Weighted clusters for a compass-type model on a four-coordinated trigonal net, K = (−0.6, −1)

Spins 1/2 with Pauli matrices σ = (X, Y, Z) sit on an infinite four-coordinated trigonal net. Its 3D cell has three sites (A1 to A3), and A2(0,−1,0) is A2 shifted by (0,−1,0) cells. Each cell's six bonds form two symmetry classes:
class 1, K₁ = −0.6: x-bond A1–A3; y-bond A1–A2; z-bond A2–A3 (making triangles)
class 2, K₂ = −1: x-bond A1–A2(0,−1,0); y-bond A2–A3(0,0,1); z-bond A1–A3(1,0,0) (making chains)
H = Σ K σᵞᵢσᵞⱼ counts each bond once. Here γ is the bond's own axis. Bound the ground-state energy per site, e.

Bounds are rounded outwards (lower ones down, upper ones up). Gaps and percentages come from the printed numbers.

Let k₁, k₂ be the means of ⟨σᵞσᵞ⟩ over each class. Then e = −0.6 k₁ − k₂. A symmetry that permutes the bonds' axes permutes X, Y and Z with them, by a rotation that includes time reversal if the permutation is odd. A site's half of its bonds splits by axis into anticommuting sums, with norms (0.8, 0.3, 0.5) at A1. Their squares add, so e ≥ −√(0.8² + 0.3² + 0.5²) ≥ −0.9900.

Any state bounds e from above. These repeat a unit along the given cell vectors, perhaps with commuting or disjoint gates on top, so that interval arithmetic can evaluate them on the infinite lattice.
optimized unit | repeated by | e ≤
three unentangled spins | (1,0,0) (0,1,0) (0,0,1) | −0.5830
three spins with 6 commuting gates exp(−iθSᶻSᶻ), one a bond, in local axes | (1,0,0) (0,1,0) (0,0,1) | −0.7353
one 15-site cluster | (2,1,−1) (1,0,1) (1,−1,−1) | −0.7087
one 15-site cluster joined by three 4-site and one 3-site gate | (2,1,−1) (1,0,1) (1,−1,−1) | −0.7524

For Anderson's cluster bound, spread one cell's total couplings, −1.8 for k₁ and −3 for k₂, over the matching terms in a cluster, to make an operator W. Averaged over its symmetry copies, ⟨W⟩ = 3e in the ground state, so e ≥ λ/3 for its lowest eigenvalue λ. The weights can be tuned, and other terms added with weights that cancel over equivalent places, since neither changes that average. These are six of 50 clusters tried with tuned weights, each the best trade-off of bound and simplicity in its size range, except IV, picked as a weaker contrast:
I, A1 with its four neighbours: A1, A2, A3, A2(0,−1,0), A3(1,0,0)
II, a class-1 bond with its five neighbours: A1, A3, A2, A2(0,−1,0), A2(0,0,−1), A1(−1,0,0), A3(1,0,0)
III, a class-1 triangle with its six neighbours: A1, A2, A3, A1(0,1,0), A2(0,0,−1), A3(1,0,0), A1(−1,0,0), A2(0,−1,0), A3(0,0,1)
IV, a class-1 triangle with three of its six neighbours and three further sites: A1, A2, A3, A1(−1,0,0), A2(0,−1,0), A3(0,0,1), A1(0,0,1), A2(−1,0,0), A3(0,−1,0)
V, a class-1 bond with its five neighbours and four further sites: A1, A3, A2, A2(0,−1,0), A2(0,0,−1), A1(−1,0,0), A3(1,0,0), A3(0,−1,0), A1(0,−1,0), A1(0,1,0), A3(0,0,1)
VI, a class-1 triangle with its six neighbours and three further sites: A1, A2, A3, A1(0,1,0), A2(0,0,−1), A3(1,0,0), A1(−1,0,0), A2(0,−1,0), A3(0,0,1), A1(−1,0,1), A2(−1,−1,0), A3(0,−1,1)

The table has certified lower bounds on e, with the number of free weights in brackets. The gap is from a row's best bound to the best trial state's energy, relative to that energy's magnitude, 0.7524.
cluster | sites | bonds by class | equal weights | tuned weights | added pair terms | added four-site terms | gap | seconds
I | 5 | 3+2 | −0.9831 | −0.9133 (3) | −0.9133 (9) | none free | 21% | 0.1
II | 7 | 3+4 | −0.9345 | −0.8815 (5) | −0.8624 (30) | not run | 15% | 0.6
III | 9 | 3+6 | −0.8611 | −0.8573 (1) | −0.8573 (3) | not run | 14% | 0.3
IV | 9 | 6+3 | −1.1271 | −1.1261 (1) | −1.1261 (3) | not run | 50% | 0.3
V | 11 | 6+6 | −0.9066 | −0.8573 (10) | −0.8573 (93) | not run | 14% | 11
VI | 12 | 3+9 | −0.9320 | −0.8572 (2) | −0.8572 (12) | not run | 14% | 4
On VI, tuned weights close 42% of the gap from −0.9320 and added pair terms none. The 7 sites of II beat the 9 of IV by 0.2637.

Number the sites of III from 1 to 9. Each row's terms share its weight evenly.
for | terms | equal weight | mean in a ground state of that W | tuned weight
k₁ | 1–2, 1–3, 2–3 | −1.8 | 0.430 | −1.8
k₂ | 1–6, 2–4, 3–5 | −1.5 | 0.537 | −1.7
k₂ | 1–8, 2–9, 3–7 | −1.5 | 0.670 | −1.3
Equal weights let k₂ be 0.537 on 1–6 but 0.670 on the equivalent 1–8. Tuning gives these two terms the weights −0.57 and −0.43, and both means become 0.609 in a mixture of the tuned W's lowest states. With these rounded weights, interval Cholesky factorization proves W ≥ −2.5720, so e ≥ −0.8574. The table's −0.8573 comes from a separate certificate, with the weights tuned to seven decimals.

The best lower bound is the table's entry for VI with tuned weights, whose certificate isn't printed. So −0.8572 ≤ e ≤ −0.7524, which is 0.1694 to 0.2742 below the unentangled state's −0.5830. Diagonalizing 12 sites with periods (1,1,−1) (1,0,1) (1,−1,−1) gives an uncertified −0.7828.
uncertified mean | optimum of cluster VI | best trial state | difference × coefficient in e
k₁ | 0.4139 | 0.3578 | 0.0337
k₂ | 0.6088 | 0.5378 | 0.0710
The last column adds up to 0.1047, which differs from cluster VI's gap of 0.1048 owing to rounding.

Retuning cluster III, without added terms, at other values of K₁ gives these bounds, beside its uncertified means:
K₁ | e ≥ | k₁ | k₂
−1.2 | −1.1408 | 0.51 | 0.53
−1 | −1.0406 | 0.49 | 0.55
−0.8 | −0.9452 | 0.46 | 0.58
−0.4 | −0.7818 | 0.33 | 0.65
−0.2 | −0.7276 | 0.20 | 0.69
0.2 | −0.7276 | −0.20 | 0.69
Used as a trial state at another K₁, the original ground state has energy e + (k₁)(K₁ + 0.6), which can't be below that row's bound. Since e ≤ −0.7524, K₁ = −0.2 gives k₁ ≥ (−0.7276 + 0.7524)/0.4 ≥ 0.062 and K₁ = −1.2 gives k₁ ≤ (−1.1408 + 0.7524)/(−0.6) ≤ 0.648.